Temple's inequality for the Ising model in a tilted field on a triangle

The bonds ⟨ij⟩ are 1–2, 1–3, 2–3. With Pauli matrices, H = Σ J ZᵢZⱼ − Σ h Xᵢ − Σ b Zᵢ. Enclose the lowest eigenvalue E₀ for
  (a) J = −1; h = 4; b = 2
  (b) J = −1; h = 2; b = 3

Bounds on energies and overlaps are rounded outwards (lower ones down, upper ones up). Percentages come from the rounded numbers as printed.

(a) No off-diagonal element is positive, so by Perron–Frobenius some ground state is nonnegative and has every symmetry. Up to the site permutations (1 2 3) and (1 2), the amplitudes (with their weights) are ψ₁ on ↑↑↑ (1), ψ₂ on ↓↑↑ (3), ψ₃ on ↓↓↑ (3), ψ₄ on ↓↓↓ (1). The weight w counts the configurations that share an amplitude. H is symmetric for the squared norm Σ wψ², and ⟨H⟩ = Σ wψ(Hψ)/Σ wψ². On the amplitudes, H acts as
  (Hψ)₁ = −9ψ₁ − 12ψ₂
  (Hψ)₂ = −4ψ₁ − ψ₂ − 8ψ₃
  (Hψ)₃ = −8ψ₂ + 3ψ₃ − 4ψ₄
  (Hψ)₄ = −12ψ₃ + 3ψ₄

Delete row and column 2. What is left maps (1, 1, 2) to (−9, −5, −6), so none of its levels is below the smallest entry-by-entry ratio of the second vector to the first (Barta). By interlacing, the second level of these equations is at least β = −9. Then ⟨(H − E₀)(H − β)⟩ ≥ 0 gives E₀ ≥ ⟨H⟩ − σ²/(β − ⟨H⟩), for a state of variance σ² with ⟨H⟩ < β (Temple), while E₀ ≤ ⟨H⟩.

ψ = (4, 2, 1, 1) has Hψ = (−60, −26, −17, −9), and
  ⟨ψ|ψ⟩ = 16 + 12 + 3 + 1 = 32
  ⟨ψ|Hψ⟩ = −240 − 156 − 51 − 9 = −456
  ⟨Hψ|Hψ⟩ = 3600 + 2028 + 867 + 81 = 6576
So ⟨H⟩ = −456/32 = −57/4 = −14.25 and σ² = 6576/32 − (456/32)² = 2.4375. In terms of the three sums, Temple's bound is (β⟨ψ|Hψ⟩ − ⟨Hψ|Hψ⟩)/(β⟨ψ|ψ⟩ − ⟨ψ|Hψ⟩), so E₀ ≥ [−9·(−456) − 6576]/[−9·32 + 456] = −103/7 ≥ −14.7143.

ψ = (16, 7, 4, 3) has Hψ = (−228, −103, −56, −39), and
  ⟨ψ|ψ⟩ = 256 + 147 + 48 + 9 = 460
  ⟨ψ|Hψ⟩ = −3648 − 2163 − 672 − 117 = −6600
  ⟨Hψ|Hψ⟩ = 51984 + 31827 + 9408 + 1521 = 94740
So ⟨H⟩ = −6600/460 = −330/23 ≤ −14.3478 and σ² = 94740/460 − (6600/460)² ≈ 0.0964. Then E₀ ≥ [−9·(−6600) − 94740]/[−9·460 + 6600] = −589/41 ≥ −14.3659. This state's squared overlap with the ground state is at least (β − ⟨H⟩)/(β − E₀) (Eckart), and so by the lower bound at least 0.996.

Hence −14.3659 ≤ E₀ ≤ −14.3478, a gap of 0.34% of the trial energy's depth below the best unsymmetrized configuration (at −9). Numerically (uncertified) E₀ ≈ −14.3535, so the lower bound has 69% of the slack.

(b) Now
  (Hψ)₁ = −12ψ₁ − 6ψ₂
  (Hψ)₂ = −2ψ₁ − 2ψ₂ − 4ψ₃
  (Hψ)₃ = −4ψ₂ + 4ψ₃ − 2ψ₄
  (Hψ)₄ = −6ψ₃ + 6ψ₄

Delete row and column 1. What is left maps (5, 3, 2) to (−22, −12, −6), so β = −22/5.

ψ = (4, 1, 0, 0) has Hψ = (−54, −10, −4, 0), and
  ⟨ψ|ψ⟩ = 16 + 3 = 19
  ⟨ψ|Hψ⟩ = −216 − 30 = −246
  ⟨Hψ|Hψ⟩ = 2916 + 300 + 48 = 3264
So ⟨H⟩ = −246/19 ≤ −12.9473 and σ² = 3264/19 − (246/19)² ≈ 4.1551. Then E₀ ≥ [−(22/5)·(−246) − 3264]/[−(22/5)·19 + 246] = −2727/203 ≥ −13.4335.

ψ = (16, 3, 1, 0) has Hψ = (−210, −42, −8, −6), and
  ⟨ψ|ψ⟩ = 256 + 27 + 3 = 286
  ⟨ψ|Hψ⟩ = −3360 − 378 − 24 = −3762
  ⟨Hψ|Hψ⟩ = 44100 + 5292 + 192 + 36 = 49620
So ⟨H⟩ = −3762/286 = −171/13 ≤ −13.1538 and σ² = 49620/286 − (3762/286)² ≈ 0.4728. Then E₀ ≥ [−(22/5)·(−3762) − 49620]/[−(22/5)·286 + 3762] ≥ −13.2079. This state's squared overlap with the ground state is at least 0.993.

Hence −13.2079 ≤ E₀ ≤ −13.1538, a gap of 4.7% of the trial energy's depth below the best unsymmetrized configuration (at −12). Numerically E₀ ≈ −13.1755, so the lower bound has 60% of the slack.